Consistent marginals for a spin-(½, ½, ½, ½, 1) Heisenberg strip with five sites and one square per cell

Each cell n ∈ ℤ has spins aₙ, bₙ, cₙ, dₙ and fₙ of lengths ½, ½, ½, ½ and 1 (ħ = 1), and

H = Σₙ [0.75 (aₙ·bₙ + cₙ·dₙ + bₙ·dₙ) − aₙ·cₙ − cₙ·fₙ − fₙ·aₙ₊₁].

Bound the ground-state energy per cell, e, by requiring a cluster's density matrix to look translation invariant.

Gaps and percentages come from the printed, rounded numbers, unless stated otherwise.

On the consecutive sites d₁, f₁, a₂, b₂, c₂, d₂, f₂, a₃ (written d₁…a₃), sharing each term equally among its copies gives

K = (3/4) (a₂·b₂ + c₂·d₂ + b₂·d₂) − a₂·c₂ − c₂·f₂ − (1/2) (f₁·a₂ + f₂·a₃),

whose translates add up to H. The lowest sectors of K begin at −1.89572 for total spin 2 (40 multiplets), −1.89572 for 3 (22) and −1.872 for 4 (7). So e ≥ −1.8958 (bounds are verified and rounded outwards). Averaged over translations, the true state has the same reduced density matrix (marginal) on d₁f₁a₂ and d₂f₂a₃, and minimizing ⟨K⟩ under that condition raises the bound to −1.8792. To see what matters, each row below requires one more operator to have the same mean on all its copies in the cluster. Each was picked for its gain and simplicity, from up to 13 tried at that step.

operator | copies' means in the previous optimal density matrix | e ≥ | part of the full gain so far | lost if only this row is dropped (from unrounded values)
fₙ·aₙ₊₁ | 0.442, 0.496 | −1.8803 | 93% | 98%
dₙ·fₙ | −0.08, −0.60 | −1.8802 | 94% | 6%
dₙ·aₙ₊₁ | −0.25, −0.15 | −1.8793 | 99% | 6%

The multipliers of these conditions add terms that cancel between translates. Rounded, they give the certificate

K′ = 0.75 a₂·b₂ + 0.75 c₂·d₂ − a₂·c₂ + 0.75 b₂·d₂ − c₂·f₂ − f₁·a₂ + 0.01 d₁·f₁ − 0.01 d₂·f₂ − 0.01 d₁·a₂ + 0.01 d₂·a₃.

The lowest sectors of K′ begin at −1.877 for total spin 1, −1.8797 for 2 and −1.875 for 3. So e ≥ −1.8797. The last row's −1.8793 uses the multipliers before rounding, and the full −1.8792 uses all the conditions, in separate certificates.

Matrix-product states of bond dimension χ give e ≤ −1.8671 (χ = 2), −1.8677 (χ = 4), −1.8690 (χ = 8), −1.8691 (χ = 16) and −1.8692 (χ = 32). The best product state found has −1.5788, so the correlation energy is about 0.2904. The table's three lower bounds impose no condition, equal means for the terms of H, and equal marginals. The gap from the third to −1.8692 is given relative to the correlation energy.

best cluster tried of each length | states | no condition | terms of H | marginals | gap | time
f₁…f₂ | 144 | −1.881 | −1.881 | −1.881 | 4.1% | 0.1 s
f₁…a₃ | 288 | −1.8958 | −1.8803 | −1.8803 | 3.8% | 0.2 s
d₁…a₃ | 576 | −1.8958 | −1.8803 | −1.8792 | 3.4% | 0.3 s
b₁…f₂ | 1152 | −2.019 | −1.880 | −1.8745 | 1.8% | 0.5 s
b₁…a₃ | 2304 | −2.046 | −1.8795 | −1.8726 | 1.2% | 1 s
a₁…a₃ | 4608 | −1.920 | −1.8764 | −1.8716 | 0.83% | 7 s

Hence −1.8716 ≤ e ≤ −1.8692. The lower bound comes from the marginals on a₁…a₃, by a separate certificate that is not printed. On a₁…a₃, operators outside H close 67% of the gap left at −1.8764.

uncertified mean | optimum on 8 spins | on 11 | trial state
aₙ·bₙ | −0.428 | −0.381 | −0.255
cₙ·dₙ | −0.423 | −0.380 | −0.255
aₙ·cₙ | 0.102 | 0.114 | 0.159
bₙ·dₙ | −0.255 | −0.321 | −0.487
cₙ·fₙ | 0.474 | 0.473 | 0.481
fₙ·aₙ₊₁ | 0.474 | 0.473 | 0.481
dₙ·fₙ | −0.554 | −0.476 | −0.297
dₙ·aₙ₊₁ | −0.227 | −0.183 | −0.122

With coefficient g on O = aₙ·cₙ + cₙ·fₙ + fₙ·aₙ₊₁, equal marginals within a₁…a₃ and freshly optimized trial states with χ ≤ 16 give:

g | e ≥ | e ≤ | product state | gap | ⟨O⟩ at the optimum | in the trial state
−0.25 | −1.2635 | −1.2589 | −0.7500 | 0.90% | 0.467 | 0.463
−0.5 | −1.40458 | −1.40428 | −0.99411 | 0.073% | 0.681 | 0.669
−1 | −1.8716 | −1.8691 | −1.5788 | 0.86% | 1.060 | 1.122
−1.5 | −2.480161 | −2.480060 | −2.188919 | 0.035% | 1.231 | 1.231
−2 | −3.09761 | −3.09744 | −2.80617 | 0.058% | 1.238 | 1.238